Band bottom of a rectangular array of quantum dots with plane group p2mg

A particle in the infinite continuum has H = −∇²/(4π²) + V. The cell is spanned by perpendicular vectors of lengths 1 and 0.8. With centres in fractional coordinates, V = −25 in squares of side 0.12 (parallel to the axes) centred at (1/4, 1/2) and (3/4, 1/2); V = −25 in squares of side 0.24 (parallel to the axes) centred at (1/4, 0.9) and (3/4, 0.1); and V = 0 elsewhere. Bound its least energy E₀.

Bounds are rounded outwards (lower ones down, upper ones up), and each term in a sum's upper bound is rounded up. Percentage widths come from the printed numbers.

The squares fill f = 2×0.12²/0.8 ≈ 0.03600 and 2×0.24²/0.8 ≈ 0.1440 of the cell. So ⟨V⟩ ≈ −4.500, its variance is σ² ≈ 92.25, and −25 ≤ E₀ ≤ −4.50. Wave vectors are listed in the reciprocal basis, so exp(2πi G·r) is periodic for integers G = (h, j), and |G|² = h² + 1.5625j². The ground state is periodic, and every wave but the constant has kinetic energy t = |G|² ≥ 1. Temple's bound fails, since 1 − 25 doesn't exceed ⟨V⟩. Capping all those t at 1 lowers H to 1 + V minus the projector on the constant. So E is a lower bound if 1 + V − E is positive, with harmonic mean at least 1. At E = −24.19 that mean is 1/(0.036/0.19 + 0.144/0.19 + 0.82/25.19) ≈ 1.020.

The Fourier coefficients are V(G) = Σ V f F S, where F is the product of sin x/x at x = π × side × each Cartesian component of G, and S is the mean of exp(−2πi G·r) over the centres. Let w sum |V(G)|² over a set of equivalent G, so that by Parseval the w total σ². Among the first shells, it vanishes for (1, 0) and (3, 0). Off the constant, H ≥ t − 25, so by the Schur complement any E below −24 with Σ w/(t − 25 − E) ≤ ⟨V⟩ − E is a lower bound. Try E = −24.81, with F and w calculated from unrounded values:

G | count | t | F | S | w | w/(t − 0.19) ≤
(0, 1) | 2 | 1.5625 | 0.963, 0.858 | −1, 0.809 | 5.3332 | 3.886
(1, 1) | 4 | 2.5625 | 0.941, 0.779 | 0, 0.588 | 10.878 | 4.586
(2, 0) | 2 | 4 | 0.908, 0.662 | −1, −1 | 20.477 | 5.375
(2, 1) | 4 | 5.5625 | 0.875, 0.568 | 1, −0.809 | 3.010 | 0.561
(0, 2) | 2 | 6.25 | 0.858, 0.505 | 1, 0.309 | 3.558 | 0.588
(1, 2) | 4 | 7.25 | 0.838, 0.458 | 0, 0.951 | 9.8395 | 1.394

The remaining 39.154, or 42% of σ², has t ≥ 10.25 and adds at most 3.893. The total, 20.283, is under ⟨V⟩ − E ≥ 20.309, so E₀ ≥ −24.81, which is worse than −24.19.

Now keep all waves below t = Λ, and write [g] for a function's matrix in them. Schur's bound subtracts ([V²] − [V]²)/(Λ − 25 − E) from [V]. Capping the kinetic energy at Λ replaces [V] by [1/(Λ + V − E)]⁻¹ − Λ + E, since a positive g is at least [1/g]⁻¹. Either way, E is a lower bound if t plus that matrix has no eigenvalue below E.

waves | Λ | Ritz (upper) | Schur | capped | width/(⟨V⟩ − E₀) | time
1 | 1 | −4.50 | −27.94 | −24.19 | 130% | 5 ms
9 | 4 | −12.10 | −29.74 | −22.33 | 68% | 8 ms
23 | 10.25 | −17.31 | −26.05 | −20.72 | 23% | 8 ms
71 | 29 | −19.46 | −20.34 | −19.95 | 3.2% | 11 ms
199 | 80.6 | −19.60 | −19.74 | −19.72 | 0.79% | 65 ms
603 | 239 | −19.632 | −19.657 | −19.655 | 0.15% | 0.7 s

So −19.655 ≤ E₀ ≤ −19.632. From 71 waves on, the width falls about as Λ^−1.5. The Ritz state has kinetic energy 4.1, and 0.0013% and 95% of its weight in the two sets of squares, which fill 3.6% and 14%.

Second-order perturbation theory has Σw/t ≈ 3.4132 + 4.2451 + 5.1193 + 0.5411 + 0.5693 + 1.3572, plus at most 3.820. Its energy, in [−23.57, −19.74], is provably too low.

At other strengths:

V scaled by | ⟨V⟩ | capped, one wave | E₀ from 199 waves
−1 | 4.50 | 0.17 | [0.975, 1.004]
0.25 | −1.13 | −5.46 | [−2.886, −2.870]
1 | −4.50 | −24.19 | [−19.72, −19.60]
4 | −18.00 | −99.19 | [−93.54, −93.06]